Gap at charge neutrality of a Dirac cone in a rectangular superlattice with plane group p2mm

In the infinite plane, H = σ·p + U + mσz with p = −i∇ and

U = 0
m = 0.1 + 0.2 C₁ − 0.3 C₂
C₁ = cos y
C₂ = cos x cos y

The coordinates are the phases of the reciprocal basis vectors b₁ and b₂, the second anticlockwise of the first, and energies are in units of ħ|b₁| times the cone's velocity. Reciprocal vectors G = (h, j) have integer entries, and |G|² = h² + 0.75j². Number the bands in order as …, −1, 1, …, continuing from the bare cones. Bound Δ = min E₁(k) − max E₋₁(k).

Bounds, including those on ‖W‖ and |k| below, are rounded outwards (lower ones down, upper ones up). Percentages and bounds on Δ come from the printed numbers.

Term-by-term estimates bound the two entries of W = U + mσz: −0.4 ≤ 0.1 + 0.2 C₁ − 0.3 C₂ ≤ 0.6 and −0.6 ≤ −0.1 − 0.2 C₁ + 0.3 C₂ ≤ 0.4. So ‖W‖ ≤ 0.6.

H has no lowest level, so a truncated matrix A gives no bound by itself. In the window |E| < 0.63, and for |k| ≤ 0.662, an omitted wave keeps a margin d = |G| − 0.662 − 0.6 − 0.63. If every d is positive, the omitted block of H − E has an inverse between ±1/d, even while W is being switched on. So by the Schur complement, with N states kept, bands −1 and 1 lie between levels N/2 and N/2 + 1 of A − R and the same levels of A + R, where R = Σ W|p⟩⟨p|W/d over the omitted states. A bound counts only if it falls inside the window. Where a coarse search puts the edges:

states | least d | E₋₁ at Γ, in A | certified | E₁ at Γ, in A | certified
18 | (√3 − 0.662) − 1.23 ≈ −0.16 | −0.0926 | no bound | 0.0926 | no bound
42 | (√6.75 − 0.662) − 1.23 ≈ 0.71 | −0.09285 | [−0.09296, −0.09274] | 0.09285 | [0.09274, 0.09296]
94 | (√13 − 0.662) − 1.23 ≈ 1.71 | −0.09285 | [−0.09286, −0.09285] | 0.09285 | [0.09285, 0.09286]

In A, E₋₁ is too high with 18 states, and E₁ is too low with 18 states. The lattice's symmetries, with the spin turned to match and time reversed for each reflection, leave 1/4 of the zone, a quadrilateral with corners Γ = (0, 0), Y = (0, 1/2), X = (1/2, 0) and S = (1/2, 1/2).

k | bare cones | E₋₁ | E₁
Γ | 0, 0 | [−0.093, −0.092] | [0.092, 0.093]
Y | −0.43, 0.43 | [−0.349, −0.348] | [0.348, 0.349]
X | −0.50, 0.50 | [−0.493, −0.492] | [0.492, 0.493]
S | −0.66, 0.66 | [−0.547, −0.546] | [0.546, 0.547]

A is affine in k. On a triangle, the top Ritz value of A + R in the centre's states up to band −1 is convex, and so greatest at a corner. Six triangles give E₋₁ ≤ −0.042:

corners | top Ritz value there
Γ, (0, 1/4), (1/4, 1/4) | −0.045, −0.194, −0.303
Γ, (1/4, 0), (1/4, 1/4) | −0.042, −0.244, −0.309
(0, 1/4), Y, (1/4, 1/4) | −0.210, −0.333, −0.278
(1/4, 0), X, (1/4, 1/4) | −0.256, −0.483, −0.293
(1/4, 1/4), Y, S | −0.318, −0.280, −0.519
(1/4, 1/4), X, S | −0.320, −0.445, −0.520

For E₁, add to A − R a large multiple of the projector on the centre's states up to band −1. By its rank, the least eigenvalue is still at most the level that bounds E₁. That is concave, and so least at a corner. Six triangles give E₁ ≥ 0.042:

corners | least eigenvalue there
Γ, (0, 1/4), (1/4, 1/4) | 0.045, 0.193, 0.303
Γ, (1/4, 0), (1/4, 1/4) | 0.042, 0.244, 0.309
(0, 1/4), Y, (1/4, 1/4) | 0.210, 0.333, 0.278
(1/4, 0), X, (1/4, 1/4) | 0.256, 0.483, 0.293
(1/4, 1/4), Y, S | 0.318, 0.279, 0.518
(1/4, 1/4), X, S | 0.320, 0.444, 0.519

Conversely, E₋₁ ≥ −0.09286 at Γ and E₁ ≤ 0.09286 there too, so Δ ≤ 0.18572. The slack is the distance to that, as a share of its size. Now bisect the worst cell repeatedly, each half keeping its parent's bound if that is better.

triangles | max E₋₁ ≤ | min E₁ ≥ | Δ ≥ | slack | time
6 + 6 | −0.042 | 0.042 | 0.084 | 55% | 0.2 s
24 + 24 | −0.09250 | 0.09250 | 0.18500 | 0.39% | 0.8 s

So 0.18500 ≤ Δ ≤ 0.18572. Discarding the cells whose bounds rule them out puts the maximum within 0.016 of Γ and the minimum within 0.016 of Γ, up to symmetry.